Order of two Bloch levels at P in a body-centred cubic lattice with space group Im3̄

A particle in the infinite continuum has H = −∇² + V, with

V = −C₁ − 0.5 C₂
C₁ = cos 2x + cos 2y + cos 2z
C₂ = cos(3x + y) + cos(3x − y) + cyclic

Lengths are in units of a/2π and energies of (2πħ/a)²/2m, for a cube of side a. Reciprocal vectors G = (h, j, l) have integer entries with h + j + l even, and |G|² = h² + j² + l².

At Bloch vectors ±k, with k = (1/2, 1/2, 1/2), sector A is even under (x, y, z) → (−x, −y, z), and odd under (y, z, −x). Sector B is even under (x, −y, z), and odd under (−x, y, z) and (x, −y, −z). Bound their lowest levels, E_A and E_B, and Δ = E_B − E_A. “+ cyclic” adds the two images, under x → y → z → x, of all the terms before it in its sum.

Bounds are rounded outwards (lower ones down, upper ones up), and each term in a sum's upper bound is rounded up. Percentages, and bounds on Δ for this V, come from the printed numbers.

Term by term, V ≥ v = −(1×3 + 0.5×6) = −6.

Sector A has symmetrized waves of kinetic energy 0.75, 2.75, 4.75, …, of which six are needed.

function | kinetic energy t | mean square
f₁ = sin(x/2) sin(y/2) sin(z/2) | 0.75 | 1/8
f₂ = sin(3x/2) sin(y/2) sin(z/2) + cyclic | 2.75 | 3/8
f₃ = sin(5x/2) sin(y/2) sin(z/2) + cyclic | 6.75 | 3/8
f₄ = sin(5x/2) sin(3y/2) sin(z/2) + cyclic | 8.75 | 3/8
f₅ = sin(7x/2) sin(y/2) sin(z/2) + cyclic | 12.75 | 3/8
f₆ = sin(7x/2) sin(3y/2) sin(z/2) + cyclic | 14.75 | 3/8

C₁f₁ = −(1/2) f₂ + (1/2) f₃
C₂f₁ = (1/2) f₃ − (1/2) f₄ − (1/2) f₅ + (1/2) f₆
Vf₁ = 0.5 f₂ − 0.75 f₃ + 0.25 f₄ + 0.25 f₅ − 0.25 f₆

So f₁ has energy θ = 0.75, and squared couplings (after normalization) w₂ = 0.5²×3 = 0.75, w₃ = 0.75²×3 = 1.6875, w₄ = 0.25²×3 = 0.1875, w₅ = 0.25²×3 = 0.1875 and w₆ = 0.25²×3 = 0.1875. W = V − v is nonnegative with mean 6 in f₁, so Cauchy–Schwarz gives W ≥ |Wf₁⟩⟨Wf₁|/⟨f₁, Wf₁⟩ (Aronszajn). This rank-one term lifts the lowest level of −∇² + v from −5.25 to at least E, for any E between that and the next level, −3.25, at which Σ w/(t + v − E) ≤ 6²/(E + 5.25) − 6. At E = −3.32 the left side is 0.75/0.07 + 1.6875/4.07 + 0.1875/6.07 + 0.1875/10.07 + 0.1875/12.07 ≤ 10.715 + 0.415 + 0.031 + 0.019 + 0.016 = 11.196 and the right is at least 12.652, so E_A ≥ −3.32. V averages −0.25 in f₂, so f₁ + u f₂ has energy (0.75 + 3 u + 7.5 u²)/(1 + 3 u²), and u = −0.24 gives E_A ≤ 0.40.

Sector B starts at t = 0.75, 2.75, 2.75, …, of which 16 are needed.

function | t | mean square
g₁ = sin(x/2) cos(y/2) sin(z/2) | 0.75 | 1/8
g₂ = sin(3x/2) cos(y/2) sin(z/2) | 2.75 | 1/8
g₃ = sin(x/2) cos(3y/2) sin(z/2) | 2.75 | 1/8
g₄ = sin(x/2) cos(y/2) sin(3z/2) | 2.75 | 1/8
g₅ = sin(5x/2) cos(y/2) sin(z/2) | 6.75 | 1/8
g₆ = sin(x/2) cos(5y/2) sin(z/2) | 6.75 | 1/8
g₇ = sin(x/2) cos(y/2) sin(5z/2) | 6.75 | 1/8
g₈ = sin(5x/2) cos(3y/2) sin(z/2) | 8.75 | 1/8
g₉ = sin(3x/2) cos(y/2) sin(5z/2) | 8.75 | 1/8
g₁₀ = sin(x/2) cos(5y/2) sin(3z/2) | 8.75 | 1/8
g₁₁ = sin(7x/2) cos(y/2) sin(z/2) | 12.75 | 1/8
g₁₂ = sin(x/2) cos(7y/2) sin(z/2) | 12.75 | 1/8
g₁₃ = sin(x/2) cos(y/2) sin(7z/2) | 12.75 | 1/8
g₁₄ = sin(7x/2) cos(3y/2) sin(z/2) | 14.75 | 1/8
g₁₅ = sin(3x/2) cos(y/2) sin(7z/2) | 14.75 | 1/8
g₁₆ = sin(x/2) cos(7y/2) sin(3z/2) | 14.75 | 1/8

C₁g₁ = −(1/2) g₂ + (1/2) g₃ − (1/2) g₄ + (1/2) g₅ + (1/2) g₆ + (1/2) g₇
C₂g₁ = −(1/2) g₅ − (1/2) g₆ + (1/2) g₇ − (1/2) g₈ − (1/2) g₉ + (1/2) g₁₀ + (1/2) g₁₁ − (1/2) g₁₂ − (1/2) g₁₃ + (1/2) g₁₄ + (1/2) g₁₅ + (1/2) g₁₆
Vg₁ = 0.5 g₂ − 0.5 g₃ + 0.5 g₄ − 0.25 g₅ − 0.25 g₆ − 0.75 g₇ + 0.25 g₈ + 0.25 g₉ − 0.25 g₁₀ − 0.25 g₁₁ + 0.25 g₁₂ + 0.25 g₁₃ − 0.25 g₁₄ − 0.25 g₁₅ − 0.25 g₁₆

Here θ = 0.75, and w₂ = 0.5² = 0.25, w₃ = 0.5² = 0.25, w₄ = 0.5² = 0.25, w₅ = 0.25² = 0.0625, w₆ = 0.25² = 0.0625, w₇ = 0.75² = 0.5625, w₈ = 0.25² = 0.0625, w₉ = 0.25² = 0.0625, w₁₀ = 0.25² = 0.0625, w₁₁ = 0.25² = 0.0625, w₁₂ = 0.25² = 0.0625, w₁₃ = 0.25² = 0.0625, w₁₄ = 0.25² = 0.0625, w₁₅ = 0.25² = 0.0625 and w₁₆ = 0.25² = 0.0625. Now W has mean 6, and E = −3.32 lies between −5.25 and −3.25. The sum is 0.75/0.07 + 0.6875/4.07 + 0.1875/6.07 + 0.1875/10.07 + 0.1875/12.07 ≤ 10.715 + 0.169 + 0.031 + 0.019 + 0.016 = 10.950, against 6²/1.93 − 6 ≥ 12.652, so E_B ≥ −3.32. V averages 0.25 in g₂, so g₁ + u g₂ has energy (0.75 + u + 3 u²)/(1 + u²), and u = −0.21 gives E_B ≤ 0.65.

So far −3.72 ≤ Δ ≤ 3.97, which leaves the order open. Now let P project on a sector's n functions of least kinetic energy, listed above or not. Ritz's upper bound ignores the rest. Schur's lower bound keeps the couplings to them, but lowers V to −6 among them. Aronszajn's lowers W = V + 6 ≥ 0 to WP(PWP)⁻¹PW, and also bounds the second level, which Temple's inequality needs.

sector | n | Ritz (upper) | Schur | Aronszajn | Temple | (upper − best lower)/splitting | time
A | 1 | 0.75 | −3.46 | −3.32 | no bound | 1176% | 4 ms
A | 3 | 0.34 | −0.91 | −0.74 | −15.60 | 312% | 3 ms
A | 7 | 0.00 | −0.17 | −0.15 | −0.63 | 43% | 4 ms
A | 17 | −0.0928 | −0.1032 | −0.1028 | −0.1762 | 2.9% | 5 ms
A | 40 | −0.10078 | −0.10093 | −0.10093 | −0.10311 | 0.043% | 8 ms
A | 94 | −0.10091015 | −0.10091040 | −0.10091040 | −0.10091766 | 7.2×10⁻⁵% | 20 ms
B | 1 | 0.75 | −3.44 | −3.32 | no bound | 1176% | 4 ms
B | 4 | 0.44 | −1.54 | −1.36 | no bound | 520% | 4 ms
B | 11 | 0.32 | 0.15 | 0.16 | −0.17 | 46% | 6 ms
B | 26 | 0.263 | 0.233 | 0.234 | 0.119 | 8.4% | 8 ms
B | 60 | 0.24559 | 0.24504 | 0.24505 | 0.23920 | 0.16% | 17 ms
B | 133 | 0.245170 | 0.245150 | 0.245150 | 0.244803 | 0.0058% | 49 ms
B | 251 | 0.24515287 | 0.24515276 | 0.24515276 | 0.24514973 | 3.2×10⁻⁵% | 0.2 s

Hence 0.34606291 ≤ Δ ≤ 0.34606327, and A is lower. Among all the levels at this k (uncertified), E_A is band 1 and E_B is shared by bands 2 to 4.

First-order perturbation theory gives Δ = 0, missing the splitting. Second order gives 0.75 − 0.75/2 − 1.6875/6 − 0.1875/8 − 0.1875/12 − 0.1875/14 ≈ 0.041 for A, which is provably too high, by about 41% of |Δ|. For B it gives 0.75 − 0.75/2 − 0.6875/6 − 0.1875/8 − 0.1875/12 − 0.1875/14 ≈ 0.208, which is provably too low, by about 11% of |Δ|.

By Hellmann–Feynman, ⟨C⟩ is a level's slope in that term's amplitude. Every term has mean 0 in f₁ and g₁. The means in the converged states are uncertified, and the last column is proved.

term | mean in state A | in state B | Δ without the term
C₁ | 1.25 | 0.81 | [0.00550, 0.00551]
C₂ | 1.05 | 0.28 | [−0.000001, 0.000001]